Grand potential of free fermions on the quartz net with two types of bond at T = 1/2

The infinite quartz net has sites A, B and C in each cell (r₁,r₂,r₃). With a bare letter meaning cell 0, the bonds of type 1 are the translates of A–B(−1,0,0), A–C(−1,0,−1) and B–C; those of type 2 are the translates of A–B, A–C(0,−1,−1) and B–C(0,−1,0). Spinless fermions hop with the one-particle matrix h, whose elements are −2 on type 1 and −1 on type 2, at zero chemical potential. With Boltzmann's constant 1, bound W = −T ln 2 − Ω, where Ω is the grand potential per site.

Bounds are rounded outwards (lower ones down, upper ones up), and the gaps between them come from the printed numbers.

Over h's eigenvalues ε, Ω = ⟨ε⟩/2 − T⟨ln 2cosh(ε/2T)⟩. So W is the mean of g(x) = (1/2) ln cosh(√x) over the spectrum of x = h². As a sum of T ln(1 + x/ν²) over Matsubara frequencies ν, g has derivatives of alternating sign. The largest absolute row sum of h is 6, so x ≤ 36.

Summing the squares in a row of hᵏ gives the diagonal of h²ᵏ.
h²: 2×2² + 2×1² = 10; h⁴: 10² + 2×4² + 8×2² + 2×1² = 166; h⁶: 2×32² + 2×19² + 2×9² + 4×6² + 12×4² + 12×2² = 3316; h⁸: 166² + 2×92² + 4×54² + 4×50² + 2×44² + 2×28² + 2×20² + 2×17² + 6×16² + 4×10² + 10×8² + 22×4² + 4×2² = 75910.

For k = 0, 1, …, the moments mₖ = ⟨xᵏ⟩ begin 1, 10, 166, 3316, 75910, 1918140, 51917500, 1473994840. The means of (36 − x)xᵏ begin 26, 194, 2660, 43466, 814620, 17135540.

A Gauss, Radau or Lobatto rule replaces the spectrum by a few weighted nodes with the same moments up to order K, fixing none, one or both ends of x's range as nodes. The others are the roots of a polynomial that is orthogonal under the weight which vanishes at those ends. The rule integrates a Hermite interpolant of g, whose remainder has one sign, so rules with a node at 0 give lower bounds and the others upper bounds.
K = 1: Lobatto gives (13/18) g(0) + (5/18) g(36), so W ≥ 0.737.
   Gauss gives g(10), so W ≤ 1.236.
K = 2: Radau gives (33/83) g(0) + (50/83) g(83/5), so W ≥ 1.018.
   Radau gives (338/371) g(97/13) + (33/371) g(36) ≈ 0.9305 + 0.2360, so W ≤ 1.167.
K = 3: Lobatto gives 0.3292 g(0) + 0.6348 g(1330/97) + 0.03600 g(36) ≈ 0 + 0.955 + 0.096, so W ≥ 1.051.
   Gauss, from the roots of 11x² − 276x + 934, gives 0.6495 g(4.032) + 0.3505 g(21.06) ≈ 0.433 + 0.683, so W ≤ 1.116.
K = 4: Radau, from the roots of 467x² − 17387x + 133767, gives 0.2797 g(0) + 0.57995 g(10.863) + 0.1403 g(26.37) ≈ 0 + 0.7551 + 0.3116, so W ≥ 1.066.
   Radau, from the roots of 2627x² − 51173x + 113067, gives 0.5115 g(2.541) + 0.4662 g(16.94) + 0.02233 g(36) ≈ 0.241 + 0.798 + 0.059, so W ≤ 1.098.
K = 5: Lobatto, from the roots of 339201x² − 10604180x + 69399011, gives 0.2599 g(0) + 0.5086 g(9.327) + 0.2187 g(21.93) + 0.01277 g(36) ≈ 0 + 0.601 + 0.436 + 0.034, so W ≥ 1.071.
   Gauss, from the roots of 37419x³ − 1622762x² + 16479267x − 19495582, gives 0.39390 g(1.3593) + 0.51771 g(13.397) + 0.08839 g(28.61) ≈ 0.1114 + 0.7682 + 0.2058, so W ≤ 1.086.

Gaps are relative to the last row's midpoint, W ≈ 1.08, and some odd K are skipped.
K | W ≥ | W ≤ | gap/W
6 | 1.0743 | 1.0817 | 0.69%
7 | 1.0758 | 1.0797 | 0.36%
8 | 1.0770 | 1.0791 | 0.19%
10 | 1.07788 | 1.07846 | 0.054%
12 | 1.07809 | 1.07827 | 0.017%
14 | 1.078149 | 1.078203 | 0.0050%
These rules and 14 exact moments took 0.3 s. The high-temperature series begins 5/2 − 83/12 + 1658/45 − 129047/504 ≈ −223.6, with growing terms. Over a range of T, K = 8 gives:
T | W ≥ | W ≤
2 | 0.542428 | 0.542429
1 | 0.840146 | 0.840185
1/2 | 1.0770 | 1.0791
1/4 | 1.213 | 1.227
1/8 | 1.282 | 1.310

The derivatives of ½√x tanh(√x/2T) and of √x alternate too. At K = 14, the first gives the energy −1.34755 ≤ ⟨H − μN⟩ ≤ −1.34712 per site, hence for the entropy s = (⟨H − μN⟩ − Ω)/T, 0.15434 ≤ s ≤ 0.15532. The second gives −1.389 ≤ Ω ≤ −1.371 at T = 0.